Contact forces on a line: energy bounds for ABCD with masses 2 : 1 : 3 : 3

Particles on a continuous line, at zero total momentum, have H = Σpᵢ²/2mᵢ − Σgᵢⱼ δ(xᵢ − xⱼ), with ħ = 1, masses m_A = 2, m_B = 1, m_C = 3 and m_D = 3, and couplings g_AB = 2, g_AC = 0, g_AD = 2, g_BC = 4, g_BD = 1 and g_CD = 3. Bound the bottom E of the spectrum of ABCD, and test its stability.

Bounds given as decimals are rounded outwards (lower ones down, upper ones up), and decimal values of ε down. Percentages come from the printed numbers.

Pairs. If the kinetic energy is shared out as Σaᵢⱼpᵢⱼ², with pᵢⱼ conjugate to xᵢ − xⱼ, each attractive pair contributes at least −g²/4a. With μ the reduced mass, the naive a = 1/(6μ) drops the pairs' overall motion, and Hall and Post's a = (mᵢ + mⱼ)/(2μΣm) does not. Their optimized version also mixes spectators' momenta into each pᵢⱼ (particles are numbered alphabetically). Percentages are gaps to the best upper bound, relative to its size.
The attractive pairs AB, AD, BC, BD and CD get a = (1/4, 5/36, 2/9, 2/9, 1/9) and E ≥ −4 − 36/5 − 18 − 9/8 − 81/4 = −2023/40 (130%), or a = (1/4, 25/108, 8/27, 8/27, 2/9) and E ≥ −4 − 108/25 − 27/2 − 27/32 − 81/8 ≥ −32.79 (49%). With p₁₂ = (p₁ − p₂)/2 − (1/14)p₃ + (1/294)p₄, p₁₄ = (p₁ − p₄)/2 − (10/53)p₂ − (61/212)p₃, p₂₃ = (p₂ − p₃)/2 − (11/62)p₁ − (9/31)p₄, p₂₄ = (p₂ − p₄)/2 − (41/214)p₁ − (20/107)p₃ and p₃₄ = (p₃ − p₄)/2 − (4/53)p₁ + (7/53)p₂, the shares can be a = (0.3154, 0.2685, 0.5056, 0.1312, 0.2843), rounded down, and E ≥ −24.63 (12%).

Orderings. Cut space into the orderings of the particles, and split each contact's g into shares y and y′ for the two orderings that meet there. In one ordering, give the particles numbers u that step up by y from left to right. Completing the squares |∂ᵢΨ + 2mᵢuᵢΨ|², with Σmu shifted to 0, absorbs those shares and leaves the energy ε = −2[Σmu² − (Σmu)²/Σm], so E ≥ min ε. One choice is y = g/2. Another is Barta's, 2mᵢuᵢ = −∂ᵢ ln ψ for ψ = exp(−Σκᵢⱼ|xᵢ − xⱼ|) with κ = μg, and then ε is ψ's local energy. Mirror images are counted together.
Here κ = 4/3 (AB), 0 (AC), 12/5 (AD), 3 (BC), 3/4 (BD) and 9/2 (CD).
ordering | ε for y = g/2 | 2mu from ψ | its ε
ABCD | −493/9 | −56/15, −29/12, −3/2, 153/20 | −248/15
ABDC | −205/9 | −56/15, −29/12, −27/20, 15/2 | −193/12
ACBD | −229/9 | −56/15, −15/2, 43/12, 153/20 | −871/30
ACDB | −109/9 | −56/15, −15/2, 123/20, 61/12 | −385/12
ADBC | −34 | −56/15, −57/20, −11/12, 15/2 | −439/30
ADCB | −34 | −56/15, −57/20, 3/2, 61/12 | −272/15
BACD | −115/9 | −61/12, −16/15, −3/2, 153/20 | −70/3
BADC | −229/9 | −61/12, −16/15, −27/20, 15/2 | −1373/60
BCAD | −124/9 | −61/12, −3/2, −16/15, 153/20 | −70/3
BDAC | −6 | −61/12, −123/20, 56/15, 15/2 | −385/12
CABD | −79/9 | −15/2, −56/15, 43/12, 153/20 | −871/30
CBAD | −460/9 | −15/2, 11/12, −16/15, 153/20 | −119/6
Halving is limited by ABCD, where u = (0, 1, 3, 9/2) and E ≥ −2[355/4 − (47/2)²/9] = −493/9 (149%). Barta's choice is limited by ACDB, and gives E ≥ −385/12 (46%).

Best shares. Maximizing min ε, with y + y′ ≥ g at each contact, is a convex problem, whose solution is rounded here. The last column compares its multipliers with the orderings' probabilities in the best one-term trial state, each rounded so that they add up to 1.
ordering | y | ε | probability
ABCD | −0.194, 1.492, 1.354 | −22.20 | 0.088 / 0.102
ABDC | 0.146, 0.953, 1.646 | −22.20 | 0.083 / 0.098
ACBD | −0.2, 2.508, −0.272 | −22.19 | 0.073 / 0.063
ACDB | −0.186, 1.86, 1.272 | −22.18 | 0.120 / 0.098
ADBC | 0.745, 0.047, 1.985 | −22.19 | 0.076 / 0.092
ADCB | 0.543, 1.14, 2.015 | −22.19 | 0.136 / 0.148
BACD | 2.194, −0.027, 1.537 | −22.19 | 0.094 / 0.090
BADC | 1.854, 0.323, 1.463 | −22.20 | 0.091 / 0.086
BCAD | 2.249, 0.027, 1.457 | −22.21 | 0.085 / 0.084
BDAC | 1.266, 1.677, 0.186 | −22.19 | 0.065 / 0.053
CABD | 0.2, 2.304, −0.266 | −22.20 | 0.039 / 0.034
CBAD | 1.751, −0.304, 1.255 | −22.19 | 0.050 / 0.052
So E ≥ −22.21, and with six decimals in y, E ≥ −22.19 (1.0%, 0.09 s).

Upper bounds. The state exp(−Σ c × gap between neighbours) is continuous if each rate c depends only on the two groups that the gap separates, and an ordering then has weight Π1/c, as does its mirror image.
Barta's ψ has c = 56/15 (A|BCD), 61/12 (B|ACD), 15/2 (C|ABD), 153/20 (D|ABC), 123/20 (AB|CD), 337/30 (AC|BD) and 79/12 (AD|BC), and the weighted mean of its ε gives E ≤ −21.53. Rates (4.3, 4.9, 7.9, 7.6, 6.8, 11, 7.3) give −21.81, and a sum of six such terms gives −21.97 (4.2 s).

Result. The same method bounds the fragments, whose energies are the break-up thresholds. For the whole cluster, −22.19 ≤ E ≤ −21.97. The thresholds obey E(BCD) ≥ −15.33, E(ACD) ≥ −9.56, E(BC) + E(AD) ≥ −8.40 and E(ABC) ≥ −8.17, and the rest are no lower than the last, so ABCD is stable by at least 6.6.